Closed-form bounds for a benzenoid C₃₃H₁₉ radical of eight rings in the Hubbard model

The molecule is C₃₃H₁₉, with the SMILES [CH]1C=CC=C2C=C3C(=CC4=C5C(=CC6=CC=C7C8=CC=CC=C8C=CC7=C64)C=CC=C35)C=C12. Its 33 carbons, numbered in that order, have one π orbital each, and the 40 bonds are 1–2–…–27, 28–29–30–31, 32–33, 1–33, 5–33, 7–31, 8–32, 10–27, 11–31, 12–28, 14–27, 17–26 and 18–23. The Hamiltonian is H = −t Σ hᵢⱼ + U Σ nᵢ↑nᵢ↓, where hᵢⱼ = Σσ (c†ᵢσ cⱼσ + h.c.) hops along a bond. Here t = 1 and U = 2, so energies are in units of t.

We bracket E₀, the lowest energy of this finite lattice model with 33 π electrons, from the bond graph and its spectrum. Working figures are rounded, while bounds come from interval arithmetic.

Bounds are rounded outwards (lower ones down, upper ones up), and working figures to the nearest. Gaps and percentages come from the printed bounds.

The graph is bipartite, with the 17 atoms 1, 3, 5, 7, 9, 11, 13, 15, 17, 19, 21, 23, 25, 27, 28, 30 and 32 on one sublattice and 16 on the other, so by Lieb's theorem the ground state has spin 1/2. Its adjacency matrix A has one zero eigenvalue, and the others are ±x, where y = x² solves y¹⁶ − 40y¹⁵ + 719y¹⁴ − … + 5513 = 0. So x = 2.6145, 2.4309, 2.2645, 2.0205, 1.8395, 1.6183, 1.5557, 1.3816, 1.3628, 1.1826, 1.1610, 1, 0.9259, 0.8224, 0.5967 and 0.4694. Dropping the repulsion gives E₀ ≥ −2Σx ≥ −46.493.

Langer and Mattis's bound splits H − 16.5 by spin, into two copies of Tσ + 0.5Σsᵢ(nᵢσ − ½), where Tσ is one spin's hopping and sᵢ = 2nᵢ,−σ − 1 = ±1 is conserved. With s the diagonal matrix of those signs, each is at least −½tr√(A² + 0.25 − 0.5(As + sA)). Changing sign on one sublattice reverses only the last term, so by concavity it can be dropped:
E₀ ≥ 16.5 − tr√(A² + 0.25) ≈ 16.5 − 2(2.6619 + 2.4818 + 2.3190 + 2.0814 + 1.9062 + 1.6938 + 1.6341 + 1.4693 + 1.4516 + 1.2840 + 1.2641 + 1.1180 + 1.0523 + 0.9625 + 0.7785 + 0.6858) − 0.5 = −33.6886, and the certified bound is E₀ ≥ −33.689.

Counting closed walks avoids the eigenvalues. From tr A² = 80, Jensen's inequality gives E₀ ≥ 16.5 − 33√(80/33 + 0.25) ≥ −37.466. The graph has 40 bonds, 61 two-bond paths, 94 three-bond paths, 14 three-armed stars and eight 6-cycles, so tr A⁴ = 2×40 + 4×61 = 324 and tr A⁶ = 2×40 + 12×61 + 6×94 + 12×14 + 12×8 = 1640. The Gauss rule with these moments of y = x² has nodes at the roots of 1073y² − 7050y + 6556, 1.1213 and 5.4491, with weights 23.0648 and 9.9352. It can only overestimate √(y + 0.25), whose fourth derivative is negative, so E₀ ≥ −34.228, which recovers 86% of the 3.777 that Jensen lost.

For upper bounds, let the two spins fill the negative levels of −A with opposite staggered potentials ±Δ. At Δ = 0.2, with ω = √(x² + Δ²), each eigenvalue ±x contributes −x²/ω to the hopping energy and Δ/ω to the total staggered moment.

x | eigenvalues | ω | x²/ω | Δ/ω
2.6145 | 2 | 2.6221 | 2.6069 | 0.0763
2.4309 | 2 | 2.4391 | 2.4227 | 0.0820
2.2645 | 2 | 2.2733 | 2.2557 | 0.0880
2.0205 | 2 | 2.0304 | 2.0106 | 0.0985
1.8395 | 2 | 1.8503 | 1.8288 | 0.1081
1.6183 | 2 | 1.6306 | 1.6061 | 0.1227
1.5557 | 2 | 1.5685 | 1.5430 | 0.1275
1.3816 | 2 | 1.3960 | 1.3673 | 0.1433
1.3628 | 2 | 1.3774 | 1.3484 | 0.1452
1.1826 | 2 | 1.1994 | 1.1660 | 0.1668
1.1610 | 2 | 1.1781 | 1.1441 | 0.1698
1.0000 | 2 | 1.0198 | 0.9806 | 0.1961
0.9259 | 2 | 0.9473 | 0.9050 | 0.2111
0.8224 | 2 | 0.8464 | 0.7991 | 0.2363
0.5967 | 2 | 0.6293 | 0.5658 | 0.3178
0.4694 | 2 | 0.5102 | 0.4319 | 0.3920
0.0000 | 1 | 0.2000 | 0.0000 | 1.0000

The hopping energy is −45.9640, and the moment per atom is m = 0.19282. Each atom's double occupancy is (1 − mᵢ²)/4, and uneven moments only lower the total, so this spin-density wave's repulsion is at most 16.5(1 − m²) ≈ 15.8865, and E₀ ≤ −30.077. A self-consistent unrestricted determinant reaches −30.140, with |n↑ − n↓| = 0.40 (13), 0.38 (9), 0.30 (32), 0.26 (28), 0.25 (30), 0.22 (6), 0.19 (27), 0.18 (15), 0.17 (1, 29), 0.16 (4, 10), 0.15 (16), 0.14 (2, 3, 7, 8, 12, 31), 0.13 (11, 14), 0.12 (24), 0.11 (5, 17, 25, 33), 0.09 (26), 0.08 (19, 22), 0.07 (20, 21) and 0.06 (18, 23) on the atoms in brackets.

A product of singlets puts the six-electron ground state on the hexagons {1, 2, 3, 4, 5, 33}, {11, 12, 28, 29, 30, 31}, {14, 15, 16, 17, 26, 27} and {18, 19, 20, 21, 22, 23} (at most −5.4094 each) and the two-electron one on 6–7, 8–32, 9–10 and 24–25 (1 − √5 = −1.2361 each), and leaves one electron on atom 13. The other 12 bonds average to zero, so E₀ ≤ −26.581.

With the unrestricted determinant, −33.689 ≤ E₀ ≤ −30.140, a gap of 12% of that state's binding energy from separate atoms. The ground state is also a trial state at any other U′, with energy E₀ + (U′ − 2)D, where D = Σ⟨nᵢ↑nᵢ↓⟩. Langer and Mattis's bound is −46.493 at U′ = 0 and −21.494 at U′ = 5.5, so (−21.494 + 30.140)/3.5 ≤ D ≤ (−30.140 + 46.493)/2. The mean double occupancy D/33 therefore lies between 0.074 and 0.248.